Cutting a C₂₄H₁₆ hydrocarbon with five hexagons into fragments: lower bounds in the Hubbard model

The molecule is C₂₄H₁₆, with the SMILES C=C1C2=CC=C(C3=CC=CC=C3)C=C2C2=C3C(=CC=C2)C=CC=C13. Its 24 carbons, numbered in that order, have one π orbital each, and the 28 bonds are 1–2–…–12, 13–14–…–20, 21–22–23–24, 2–24, 3–14, 6–13, 7–12, 15–20, 16–24 and 17–21. The Hamiltonian is H = −t Σ hᵢⱼ + U Σ nᵢ↑nᵢ↓, where hᵢⱼ = Σσ (c†ᵢσ cⱼσ + h.c.) hops along a bond. Here t = 1 and U = 8, so energies are in units of t.

We bound E₀, the lowest energy of this finite lattice model with 24 π electrons, using interacting pieces of at most six atoms.

Bounds are rounded outwards (lower ones down, upper ones up). Gaps and percentages come from the printed numbers.

From above, the best determinant found, which breaks spin symmetry with |n↑ − n↓| up to 0.97, gives −6.845 and a matrix-product state of bond dimension 300 gives E₀ ≤ −8.835, with a hopping energy of −16.9. For a lower bound, put xᵢ = nᵢ − 1 and qᵢ = xᵢ²/2. Since Σxᵢ = 0, the on-site terms equal 8Σqᵢ. If H is cut into pieces, E₀ is at least the sum of their lowest eigenvalues, each taken over all electron numbers N and spins S (Anderson's bound).

Start with the bonds. Each term is shared equally among those of the 28 pieces that contain it. Like pieces share a row.

piece | how many | N, S | energy ≥
−h₁₂ + 8q₁ + (8/3)q₂ | 1 | 2, 0 | −0.6667
−h₂₃ + (8/3)(q₂ + q₃) | 8 | 2, 0 | −1.0704
−h₃₄ + (8/3)q₃ + 4q₄ | 10 | 2, 0 | −0.9368
−h₄₅ + 4(q₄ + q₅) | 9 | 2, 0 | −0.8285

So E₀ ≥ −0.6667 − 8×1.0704 − 10×0.9368 − 9×0.8285 = −26.0544. The pieces' ground states disagree: ⟨q₂⟩ is 0.050 in {1, 2} but 0.111 in {2, 24} (the symmetry-averaged trial state has 0.048). Moving a little of a term to the piece where it contributes the higher energy raises the sum.

The next table tunes the shares, then adds a free-electron piece that spans the whole graph (its minimum is −Σ|one-electron levels|), and then lets overlapping pieces trade terms Sᵢ·Sⱼ, xᵢxⱼ and longer hops that cancel in the sum. A piece that lies inside a larger one is dropped. A linking piece is a bond that those rings miss, with its neighbours if that makes at most six.

pieces | how many | atoms in each | equal | tuned | free piece | trades | gap/hopping energy | seconds
bonds | 28 | 2 | −26.06 | −25.76 | −23.00 | −23.00 | 84% | 5.1
stars (an atom and its neighbours) | 23 | 3–4 | −14.38 | −11.27 | −11.27 | −11.12 | 14% | 5.7
connected triples | 41 | 3 | −16.12 | −13.57 | −13.57 | −13.49 | 28% | 15
hexagons with linking pieces | 7 | 4–6 | −11.92 | −11.01 | −11.01 | −10.89 | 12% | 24
connected sets of four | 70 | 4 | −15.62 | −10.79 | −10.79 | −10.46 | 9.6% | 150
bonds with all their neighbours | 27 | 4–6 | −13.65 | −10.23 | −10.23 | −9.95 | 6.6% | 92

For the bonds with all their neighbours, the three steps remove 71%, 0% and 6% of the equal shares' gap. The connected sets of four end above the hexagons with linking pieces, although the latter have up to six atoms.

Here is a whole certificate on the hexagons with linking pieces, with the shares from the column “tuned” rounded. A piece's slack is its mean in the trial state less its bound.

piece | copies | N, S | energy ≥ | slack
−h₁₂ − 0.9h₂₃ − 0.8h₂,₂₄ + 8q₁ + 8.2q₂ + 1.7q₃ + 0.3q₂₄ | 1 | 4, 1 | −1.127 | 0.281
−0.1h₂₃ − 0.2h₂,₂₄ − 0.4(h₃,₁₄ + h₁₆,₂₄) − h₁₄,₁₅ − 0.7h₁₅,₁₆ − 0.2q₂ + 1.7q₃ + 4.5q₁₄ + 5.6q₁₅ + 3.1q₁₆ + 3q₂₄ | 1 | 5, 1/2 or 7, 1/2 | −1.250 | 0.686
−(h₃₄ + h₄₅ + h₁₃,₁₄) − 0.6(h₃,₁₄ + h₆,₁₃) − 0.5h₅₆ + 4.6q₃ + 8q₄ + 6.9q₅ + 0.4q₆ + 8.1q₁₃ + 3.5q₁₄ | 1 | 6, 0 | −1.956 | 0.307
−0.5(h₅₆ + h₇₈ + h₇,₁₂) − h₆₇ − 0.4h₆,₁₃ + 1.1q₅ + 7.6q₆ + 8.4q₇ + 0.7(q₈ + q₁₂) − 0.1q₁₃ | 1 | 6, 0 | −0.921 | 0.191
−0.5(h₇₈ + h₇,₁₂) − (h₈₉ + h₉,₁₀ + h₁₀,₁₁ + h₁₁,₁₂) − 0.4q₇ + 7.3(q₈ + q₁₂) + 8(q₉ + q₁₀ + q₁₁) | 1 | 6, 0 | −1.802 | 0.041
−0.3h₁₅,₁₆ − (h₁₅,₂₀ + h₁₇,₁₈ + h₁₈,₁₉ + h₁₉,₂₀) − 0.4h₁₆,₁₇ + 2.4q₁₅ + 1.4q₁₆ + 3.9q₁₇ + 8(q₁₈ + q₁₉ + q₂₀) | 1 | 6, 0 | −1.946 | 0.331
−0.6(h₁₆,₁₇ + h₁₆,₂₄) − (h₁₇,₂₁ + h₂₁,₂₂ + h₂₂,₂₃ + h₂₃,₂₄) + 3.5q₁₆ + 4.1q₁₇ + 8(q₂₁ + q₂₂ + q₂₃) + 4.7q₂₄ | 1 | 6, 0 | −2.038 | 0.367

So E₀ ≥ −1.127 − 1.250 − 1.956 − 0.921 − 1.802 − 1.946 − 2.038 = −11.040. The slacks add up to 2.204, which is this certificate's gap up to rounding, and 31% of that lies in the piece on {2, 3, 14, 15, 16, 24}. The best entry in the table of all the cuts gives −9.95 ≤ E₀ ≤ −8.835.